Is there a gap in a four-state chain with the moves 03 ↔ 21 ↔ 30 and 11 ↔ 20?

Each site of an infinite chain has the states |0⟩, |1⟩, |2⟩, |3⟩, and H = Σhᵢ, where hᵢ acts on 2 consecutive sites as P₁ + P₂, with orthogonal projectors on
P₁: 3|03⟩ − 2|21⟩ + 2|30⟩
P₂: 2|11⟩ − |20⟩
Bound Δ, the infimum of the positive spectrum over all finite defects and domain walls between zero-energy states.

All bounds are rounded outwards (lower ones down, upper ones up). The percentage width comes from the printed bounds.

The moves conserve the count N(1) + 2N(2) + 3N(3). Up to period 3, the repeating patterns on which no term acts are 0, 2, 3, 01, 13, 23, 001, 123, 133, 223 and 233.

Upper bounds. H maps a finite defect in such patterns only to other shapes and positions of it, and any positive level among these is at least Δ. A search of hundreds of defects for low levels gave these examples:
- …000 112 000…, …000 202 000…, …000 1111 000…, …000 2011 000… and …000 1201 000… form a closed class, which stays in place. On it 5H = [[5,−2,−2,0,0], [−2,2,0,−2,0], [−2,0,12,−2,−2], [0,−2,−2,5,0], [0,0,−2,0,1]]. Here there is 1 zero mode, and the next level is at most 0.1472, a root of 125x³ − 500x² + 465x − 58.
- …000 1113 222…, …000 2013 222…, …000 1203 222…, …000 1221 222… and …000 1230 222… form a closed class, which stays in place. On it 85H = [[136,−34,−34,0,0], [−34,17,0,0,0], [−34,0,62,−30,30], [0,0,−30,20,−20], [0,0,30,−20,20]]. Here there are 2 zero modes, and the next level is (85 − √5389)/85 ≤ 0.1364.
- …000 1222 000…, …000 12211 000…, …000 12031 000…, …000 12301 000…, …000 11131 000… and …000 20131 000… form a closed class, which stays in place. On it 85H = [[17,−34,0,0,0,0], [−34,88,−30,−20,0,0], [0,−30,62,30,−34,0], [0,−20,30,20,0,0], [0,0,−34,0,136,−34], [0,0,0,0,−34,17]]. Here there are 2 zero modes, and the next level is at most 0.1171, a root of 2125x⁴ − 8500x³ + 10765x² − 4530x + 396.
- …222 0112 000… reaches more than 1000 shapes. Keeping 3, 10, 40, 200, 1000 of them, always adding the narrowest neighbour (widths up to 5, 6, 8, 21, 88), and minimizing ⟨H²⟩/⟨H⟩, which ignores zero modes, gives Δ ≤ 1.17, 0.665, 0.104, 0.101, 0.101.

On 3 sites, h₁+h₂ splits the strings on which it acts into connected classes:
003 021 030 210 300 (and 1 more with this spectrum): [[9,−6,6,0,0], [−6,4,−4,0,0], [6,−4,13,−6,6], [0,0,−6,4,−4], [0,0,6,−4,4]]/17, eigenvalues 0 (×3), 11/17, 23/17
011 020 (and 3 more with this spectrum): [[4,−2], [−2,1]]/5, eigenvalues 0, 1
031 211 220 301: [[45,−30,0,30], [−30,88,−34,−20], [0,−34,17,0], [30,−20,0,20]]/85, characteristic polynomial x²(85x² − 170x + 69), eigenvalues 0 (×2), (85 − 4√85)/85, (85 + 4√85)/85
032 212 302 (and 1 more with this spectrum): [[9,−6,6], [−6,4,−4], [6,−4,4]]/17, eigenvalues 0 (×2), 1
111 120 201: [[8,−2,−2], [−2,1,0], [−2,0,1]]/5, eigenvalues 0, 1/5, 9/5
113 203 221 230: [[68,−34,0,0], [−34,62,−30,30], [0,−30,20,−20], [0,30,−20,20]]/85, characteristic polynomial x²(85x² − 170x + 76), eigenvalues 0 (×2), (85 − 3√85)/85, (85 + 3√85)/85

Lower bounds. Let εₘ be the least nonzero level of m consecutive terms with open ends. Terms more than 1 apart commute, so their products are ≥ 0, and ‖h‖ ≤ 1. Squaring the block and adding its translates, as Knabe did, then gives Δ ≥ (mεₘ − 1)/(m − 1), which no length below makes positive. More flexibly, a semidefinite program makes Σᵢⱼhᵢhⱼ/(m − |i − j|) − γΣhᵢ/m + Y⊗1 − 1⊗Y ≥ 0 on the block, where Y acts on the excited states of m − 1 terms, within each class of strings that they connect. Over all translates Y cancels and only distant products are missing, so H² ≥ γH and Δ ≥ γ.
m | largest matrix | εₘ ≥ | in the class of | unknowns in Y | γ | seconds
2 | 5 | 1/5 | 111 | 2 | fails (≈ −0.60) | 0.02
3 | 13 | 0.1363 | 1113 | 21 | fails (≈ −0.037) | 0.06
4 | 25 | 0.1170 | 11131 | 177 | 0.0574 | 0.9
5 | 63 | 0.1056 | 111111 | 1404 | 0.0596 | 5
6 | 129 | 0.0952 | 1111111 | – | not run | 1

What mattered at m = 5. Each version of that inequality is limited by a worst block state (uncertified), whose products at distance 0, 1, … add up to about the best γ, in units of its energy. With Y = 0 it has 38, 46, 12, 4, <1% of its energy on successive terms, whereas Y forces equal shares.
version | % of its energy in the leading parts of h | products by distance | γ
Y = 0 | P₂: 88, P₁: 12 | 1.000, −1.109, ≈0, ≈0, ≈0 | none
no products beyond distance 1 | P₂: 100 | 1.000, −1.190 | none
full | P₂: 100 | 1.0000, −1.0693, 0.1290, ≈0, ≈0 | 0.0596

So 0.0596 ≤ Δ ≤ 0.101, a width of 41% of the upper bound.